Is the CCSD density matrix that of any state? The tetrazolide ion (CHN₄⁻) with C–H at 1.8 Å, (10e, 10o)

The model geometry is planar C2v, with these bond lengths in Å: C–N1, C–N4 1.33; N1–N2, N3–N4 1.33; N2–N3 1.30; C–H 1.08. Angle: N4–C–N1 112°. From there C–H is set to 1.8 Å, the pieces moving rigidly. H is the Coulomb Hamiltonian of 10 electrons in the 10 natural orbitals of a ¹A₁ CASSCF/6-31G solution, with 13 inner orbitals (7 a₁, 1 b₁, 5 b₂) kept full. This finite model is defined by its integrals in double precision, and its lower bounds say nothing about the continuum.

Orbitals (C2v labels; main atomic weights):
1 (a₁): σ(C–N); N1/N4 2p 50%, C 2s 36%
2 (b₂): σ(C–N); N1/N4 2p 57%, C 2p 37%
3 (a₂): π(N1–N2, N3–N4); N1/N4 2p 71%, N2/N3 2p 28%
4 (b₁): π(C–N); C 2p 53%, N1/N4 2p 43%
5 (a₁): σ(C–H); H 1s 51%, C 2p 35%
6 (a₁): σ*(C–H); H 1s 48%, C 2p 30%
7 (b₁): π*(C–N); N1/N4 2p 49%, C 2p 47%
8 (a₂): π*(N–N); N2/N3 2p 65%, N1/N4 2p 28%
9 (a₁): σ*(C–N); N1/N4 2p 36%, C 2s 29%, C 2p 22%
10 (b₂): σ*(C–N); C 2p 49%, N1/N4 2p 28%

The determinant Φ with occupations |2222200000⟩ lies at −255.9008 hartree. E is H's lowest singlet eigenvalue, in millihartree (mEh) from there, and −E will be called the correlation energy. Which positivity conditions do the CCSD moments break, and does that take the CCSD energy below E?

Energy bounds are rounded outwards (lower ones down, upper ones up), and the Hartree–Fock, MP2, CCSD and CCSD(T) energies towards E. The bounds' gaps, and the percentages that follow, come from the printed numbers.

⟨H⟩ is linear in the one- and two-electron density matrices (the moments), so its minimum under conditions that every state obeys is a lower bound, here certified in interval arithmetic. The minimizing moments are called the optimum. With annihilators a, occupations n = a†a and their total N, ⟨B†B⟩ ≥ 0 for any linear combination B of monomials aa (D), a†a† (Q) or a†a (G). For aaa (T1) or a†aa (T2), the three-electron terms cancel in ⟨B†B + BB†⟩ ≥ 0. The moments are spin-invariant, and obey the sum rules ⟨X(N − 10)⟩ = ⟨XS_z⟩ = 0 for X = 1 or a†a.

Full CI (4,956 ¹A₁ functions) gives a state Ψ with the leading weights |2222200000⟩ 0.859, |2222020000⟩ 0.057, |2211201100⟩ 0.013, |2202200200⟩ 0.011, |2220202000⟩ 0.010, |2121201001⟩ 0.0055. Ψ proves E ≤ −172.969 and is numerically exact, so a lower bound's gap to that is its own slack. MP2, CCSD (iterated from the CISD amplitudes) and CCSD(T) are floating-point values for the same H, on the restricted Hartree–Fock solution that Φ relaxes to. Its HOMO–LUMO gap is 0.53 hartree. In mEh from Φ, it lies at −0.212, MP2 at −131.846, CCSD at −170.448 and CCSD(T) at −172.295.

The CCSD moments are symmetrized matrix elements between its left (Λ) and right states. They obey the sum rules and give its energy, but since the two states differ, squares need not be positive. Like the optima, they are uncertified. In this selection, n with no arrow counts both spins, and S is an orbital's spin.
rounded mean of | Ψ | CCSD | DQG+T1+T2 | DQG
n₁ | 1.982 | 1.983 | 1.981 | 1.972
n₂ | 1.971 | 1.973 | 1.970 | 1.965
n₃ | 1.944 | 1.946 | 1.942 | 1.932
n₄ | 1.940 | 1.941 | 1.938 | 1.921
n₅ | 1.866 | 1.870 | 1.865 | 1.856
n₆ | 0.135 | 0.131 | 0.137 | 0.151
n₇ | 0.070 | 0.067 | 0.072 | 0.079
n₈ | 0.046 | 0.046 | 0.047 | 0.062
n₉ | 0.024 | 0.023 | 0.025 | 0.031
n₁₀ | 0.022 | 0.020 | 0.022 | 0.030
a†₆↑a†₆↓a₅↓a₅↑ | −0.240 | −0.238 | −0.240 | −0.248
a†₈↑a†₈↓a₃↓a₃↑ | −0.110 | −0.110 | −0.111 | −0.136
a†₇↑a†₇↓a₄↓a₄↑ | −0.105 | −0.105 | −0.105 | −0.110
S₃·S₇ | −0.012 | −0.012 | −0.012 | −0.012
S₄·S₈ | −0.010 | −0.010 | −0.010 | −0.018

An eigenvalue is the least value of a condition's mean square over B with coefficients of norm 1. For the CCSD moments:
condition | eigenvalue | its operator B
D | −0.00016 | 0.61 a₆↓a₆↑ + 0.46 a₉↓a₆↑ − 0.46 a₉↑a₆↓ − 0.35 a₇↓a₇↑ + 0.22 a₈↓a₈↑ + …
Q | −0.00024 | 0.77 a†₄↑a†₄↓ − 0.55 a†₅↑a†₅↓ + 0.20 a†₁↑a†₅↓ − 0.20 a†₁↓a†₅↑ − 0.13 a†₆↑a†₆↓ + …
G | −0.00032 | 0.44 a†₃↑a₈↑ + 0.44 a†₃↓a₈↓ + 0.40 a†₅↑a₆↑ + 0.40 a†₅↓a₆↓ − 0.32 a†₄↑a₇↑ + …
T1 | above −10⁻⁵ | –
T2 | −0.00064 | 0.50 n₆↑a₅↑ + 0.48 n₆↓a₅↑ − 0.40 n₅↓a₅↑ − 0.34 a†₅↓a₆↓a₆↑ + 0.15 n₉↑a₅↑ + …

CCSD violates D, for example on orbitals 3 [π(N1–N2, N3–N4)], 4 [π(C–N)], 7 [π*(C–N)] and 8 [π*(N–N)]. Take B₁ = a₄↓a₃↑, B₂ = a₄↑a₃↓ and B₃ = a₈↓a₇↑.
rounded mean of | Ψ | CCSD
B₁†B₁ = n₃↑n₄↓ | 0.94834 | 0.94963
B₂†B₂ = n₃↓n₄↑ | 0.94834 | 0.94963
B₃†B₃ = n₇↑n₈↓ | 0.00650 | 0.00607
B₁†B₂ = a†₃↑a†₄↓a₄↑a₃↓ | −0.00440 | −0.00465
B₁†B₃ = a†₃↑a†₄↓a₈↓a₇↑ | −0.06833 | −0.06949
B₂†B₃ = a†₃↓a†₄↑a₈↓a₇↑ | 0.03110 | 0.03194
For B = 2B₁ − B₂ + 27B₃, the last column gives ⟨B†B⟩ = 4×0.94963 + 0.94963 + 729×0.00607 + 4×0.00465 − 108×0.06949 − 54×0.03194 = −0.03790, against 0.43876 in Ψ.

CCSD violates Q, for example on orbitals 3 [π(N1–N2, N3–N4)], 4 [π(C–N)], 7 [π*(C–N)] and 8 [π*(N–N)]. Take B₁ = a†₇↑a†₈↑ and B₂ = a†₃↑a†₄↑.
rounded mean of | Ψ | CCSD
B₁†B₁ = (1−n₇↑)(1−n₈↑) = 1 − n₇↑ − n₈↑ + n₇↑n₈↑ | 0.94410 | 0.94517
B₂†B₂ = (1−n₃↑)(1−n₄↑) = 1 − n₃↑ − n₄↑ + n₃↑n₄↑ | 0.00212 | 0.00145
B₁†B₂ = a₈↑a₇↑a†₃↑a†₄↑ = a†₃↑a†₄↑a₈↑a₇↑ | −0.03723 | −0.03755
In the last column the cross term's size exceeds the Cauchy–Schwarz limit √(0.94517×0.00145) = 0.03702. For B = B₁ + 23B₂, ⟨B†B⟩ = 0.94517 + 529×0.00145 − 46×0.03755 = −0.01508, against 0.35300 in Ψ.

CCSD violates G, for example on orbitals 3 [π(N1–N2, N3–N4)], 4 [π(C–N)], 7 [π*(C–N)] and 8 [π*(N–N)]. Take B₁ = a†₈↑a₄↓, B₂ = a†₇↑a₃↓ and B₃ = a†₄↑a₈↓.
rounded mean of | Ψ | CCSD
B₁†B₁ = n₄↓(1−n₈↑) = n₄↓ − n₄↓n₈↑ | 0.949241 | 0.949488
B₂†B₂ = n₃↓(1−n₇↑) = n₃↓ − n₃↓n₇↑ | 0.942980 | 0.944009
B₃†B₃ = (1−n₄↑)n₈↓ = n₈↓ − n₄↑n₈↓ | 0.002390 | 0.001700
B₁†B₂ = a†₄↓a₈↑a†₇↑a₃↓ = −a†₄↓a†₇↑a₈↑a₃↓ | 0.002814 | 0.002756
B₁†B₃ = a†₄↓a₈↑a†₄↑a₈↓ = −a†₄↑a†₄↓a₈↓a₈↑ | 0.026617 | 0.024928
B₂†B₃ = a†₃↓a₇↑a†₄↑a₈↓ = a†₃↓a†₄↑a₈↓a₇↑ | 0.031102 | 0.031936
For B = 2B₁ + 3B₂ − 82B₃, the last column gives ⟨B†B⟩ = 4×0.949488 + 9×0.944009 + 6724×0.001700 + 12×0.002756 − 328×0.024928 − 492×0.031936 = −0.130991, against 4.355352 in Ψ.

The lower bounds L are:
conditions | L | gap over −E | seconds
DQ | −1967.102 | 1037% | 0.3
DQG | −207.477 | 20% | 0.4
DQG+T1 | −186.336 | 7.7% | 1.3
DQG+T1+T2 | −174.326 | 0.78% | 11
Each comes with an identity ⟨H⟩ − L = a sum of squares, which holds for any moments that obey the sum rules. Split by condition, the certificates found give, in mEh:
certificate | moments | D | Q | G | T1 | T2 | rounding | ⟨H⟩ − L
DQ | Ψ | 892.563 | 901.569 | – | – | – | 0.001 | 1794.133
DQ | CCSD | 894.073 | 902.582 | – | – | – | −0.001 | 1796.654
DQG | Ψ | 4.734 | 3.811 | 25.962 | – | – | 0.001 | 34.508
DQG | CCSD | 4.618 | 3.783 | 28.629 | – | – | −0.001 | 37.029
DQG+T1 | Ψ | 0.461 | 0.382 | 4.387 | 8.136 | – | 0.001 | 13.367
DQG+T1 | CCSD | 0.359 | 0.301 | 7.082 | 8.146 | – | 0.000 | 15.888
DQG+T1+T2 | Ψ | 0.031 | 0.052 | 0.399 | 0.000 | 0.874 | 0.001 | 1.357
DQG+T1+T2 | CCSD | 0.040 | 0.023 | 1.358 | 0.000 | 2.457 | 0.000 | 3.878

CCSD is at least 2.521 mEh above E (about 1.5% of −E), although no state has its moments. CCSD(T) is at least 0.674 mEh above E (about 0.39% of −E). MP2 is at least 41.123 mEh above E (about 24% of −E).